Ground-state bootstrap of a triangle of quartic oscillators with a tail

On the whole of ℝ⁴, with ħ = 1, H = ½(p_x² + p_y² + p_z² + p_w²) + V and
  V = (x² + y² + z² + w²) + 0.5(x⁴ + y⁴ + z⁴ + w⁴) + 0.5(z² − w²)² + 2(xy + xz + yz) − 0.25x.
Bound the ground energy E₀ on both sides.

Bounds, including derived ones, are rounded outwards (lower ones down, upper ones up). Widths and growth factors come from the printed numbers, and keep two significant digits.

Expanded, V = 0.5x⁴ + 0.5y⁴ + z⁴ − z²w² + w⁴ + x² + 2xy + 2xz + y² + 2yz + z² + w² − 0.25x. The ground state is invariant under w → −w. The partial derivatives of V are
  V_x = 2x³ + 2x + 2y + 2z − 0.25
  V_y = 2y³ + 2x + 2y + 2z
  V_z = 4z³ − 2zw² + 2x + 2y + 2z
  V_w = −2z²w + 4w³ + 2w
Stationarity, ⟨[H, O]⟩ = 0, gives
  O = xp_x: ⟨p_x²⟩ = 2⟨x⁴⟩ + 2⟨x²⟩ + 2⟨xy⟩ + 2⟨xz⟩ − 0.25⟨x⟩
  O = yp_y: ⟨p_y²⟩ = 2⟨y⁴⟩ + 2⟨xy⟩ + 2⟨y²⟩ + 2⟨yz⟩
  O = zp_z: ⟨p_z²⟩ = 4⟨z⁴⟩ − 2⟨z²w²⟩ + 2⟨xz⟩ + 2⟨yz⟩ + 2⟨z²⟩
  O = wp_w: ⟨p_w²⟩ = −2⟨z²w²⟩ + 4⟨w⁴⟩ + 2⟨w²⟩
  O = p_x: 2⟨x³⟩ + 2⟨x⟩ + 2⟨y⟩ + 2⟨z⟩ − 0.25 = 0
  O = p_y: 2⟨y³⟩ + 2⟨x⟩ + 2⟨y⟩ + 2⟨z⟩ = 0
So E₀ = ⟨ε⟩, with ε = 1.5x⁴ + 1.5y⁴ + 3z⁴ − 3z²w² + 3w⁴ + 2x² + 4xy + 4xz + 2y² + 4yz + 2z² + 2w² − 0.375x.

Every state has ⟨O†O⟩ ≥ 0, and the ground state also has ⟨O†[H, O]⟩ ≥ 0, as O cannot lower its energy. For O = ∂_x + W, with a polynomial W, these are ⟨P⟩ ≥ 0 and ⟨N⟩ ≥ 0, where
  P = xV_x + W² − W_x, N = ½V_xx − 2WV_x + 0.5|∇W|², and likewise in the other variables.

From below:
  O = ∂_x − 0.1 + 1.4x + 0.5y + 0.5z + 0.1x²: P₁ = 2.01x⁴ + 0.28x³ + 0.1x²y + 0.1x²z + 3.94x² + 3.4xy + 3.4xz + 0.25y² + 0.5yz + 0.25z² − 0.73x − 0.1y − 0.1z − 1.39
  O = ∂_y + 0.5x + 1.4y + 0.5z: P₂ = 2y⁴ + 0.25x² + 3.4xy + 0.5xz + 3.96y² + 3.4yz + 0.25z² − 1.4
  O = ∂_z + 0.5x + 0.5y + 1.5z: P₃ = 4z⁴ − 2z²w² + 0.25x² + 0.5xy + 3.5xz + 0.25y² + 3.5yz + 4.25z² − 1.5
  O = ∂_w + 1.5w: P₄ = −2z²w² + 4w⁴ + 4.25w² − 1.5
  ε − 0.5P₁ − 0.5P₂ − 0.5P₃ − 0.5P₄ = 0.495x⁴ + 0.5y⁴ + z⁴ − z²w² + w⁴ − 0.14x³ − 0.05x²y − 0.05x²z − 0.22x² + 0.35xy + 0.3xz − 0.23y² + 0.3yz − 0.375z² − 0.125w² − 0.01x + 0.05y + 0.05z + 2.895
This is 2.54 plus a sum of squares, whose exact Gram matrix has size 9.
Hence E₀ ≥ 2.54.

From above:
  O = ∂_x + 2.4x + 0.1y: N₅ = −9.6x⁴ − 0.4x³y − 6.6x² − 10xy − 9.6xz − 0.4y² − 0.4yz + 1.2x + 0.05y + 3.885
  O = ∂_y + 0.1x + 2.4y: N₆ = −0.4xy³ − 9.6y⁴ − 0.4x² − 10xy − 0.4xz − 6.6y² − 9.6yz + 3.885
  O = ∂_z + 3z: N₇ = −24z⁴ + 12z²w² − 12xz − 12yz − 6z² − w² + 5.5
  O = ∂_w + 2.6w: N₈ = 10.4z²w² − 20.8w⁴ − z² − 4.4w² + 4.38
  −ε − 0.21N₅ − 0.21N₆ − 0.18N₇ − 0.23N₈ − 0.06V_x + 0.02V_y + 0.02V_z = 0.516x⁴ + 0.084x³y + 0.084xy³ + 0.516y⁴ + 1.32z⁴ − 1.552z²w² + 1.784w⁴ − 0.12x³ + 0.04y³ + 0.08z³ − 0.04zw² − 0.53x² + 0.2xy + 0.26xz − 0.53y² + 0.26yz − 0.69z² − 0.808w² + 0.083x − 0.0505y − 0.04z − 3.6141
This is −4.5 plus a sum of squares, whose exact Gram matrix has size 11.
Hence E₀ ≤ 4.5.

Give weight 1 to x, y, z and w and weight 2 to each momentum. Both conditions, for all O up to a total weight, and stationarity, for products of two such O, form a semidefinite program in the moments. Its least and greatest ⟨H⟩ bound E₀, and its duals are checked exactly. The width between the bounds is relative to the zero-point energy, E₀ − min V ≈ 3.36.

constraints | free moments | lower | upper | width | seconds
⟨V⟩ with position moments only | 45 | −0.0892 | none | — | 0.03
weight 2, without ⟨O†[H, O]⟩ ≥ 0 | 39 | 2.71 | none | — | 0.05
weight 2 (19 operators) | 63 | 2.71 | 4.33 | 0.48 | 0.1
weight 3 (55 operators) | 235 | 3.2686 | 3.325 | 0.017 | 6

Trial states give E₀ ≤ 3.46 (Hartree product) and E₀ ≤ 3.2732 (15 oscillator states a variable). The bootstrap's upper bound passes the first at weight 3.

With constraints left out at weight 3, each bound's distance from the opposite end of the best interval, [3.2686, 3.2732], grows by the factor in brackets:

restriction | lower | upper
no O above weight 2 mixes variables | 3.243 (×6.6) | 3.360 (×1.6)
⟨O†O⟩ only without momenta | 1.66 (×350) | 4.12 (×15)
⟨O†[H, O]⟩ ≥ 0 only to weight 2, stationarity kept | 2.71 (×120) | 4.33 (×19)
no O of weight 3 acts on z | 3.08 (×42) | 3.60 (×5.9)
no O of weight 3 acts on w | 3.12 (×33) | 3.56 (×5.2)

The same constraints bound other means. The further columns are uncertified.

mean of | certified at weight 3 | a loose optimum at weight 2, without ⟨O†[H, O]⟩ ≥ 0 | Hartree product state
x | [0.095, 0.122] | 0.073 | 0.12
y | [−0.056, −0.029] | −0.026 | −0.048
z | [−0.047, −0.014] | −0.015 | −0.033
x² | [0.311, 0.329] | 0.42 | 0.28
y² | [0.304, 0.320] | 0.42 | 0.27
z² | [0.265, 0.287] | 0.40 | 0.25
w² | [0.2406, 0.2504] | 0.32 | 0.24
xy | [−0.081, −0.067] | −0.12 | −0.0057
z²w² | [0.068, 0.083] | 0.13 | 0.060

O = w − 0.01zw has zero mean, ⟨O[H, O]⟩ ≤ 0.5005 and ⟨O²⟩ ≥ 0.2407, so E₁ − E₀ ≤ 2.080 (diagonalization gives 1.301). The variance of z is at least 0.262, so the dipole sum rule makes its polarizability at least 4 × 0.262² ≥ 0.274. The harmonic approximation min V + ½Σω, with min V ≈ −0.089 and ω ≈ 0.67, 1.01, 1.38, 2.60, gives 2.741, which is provably too low.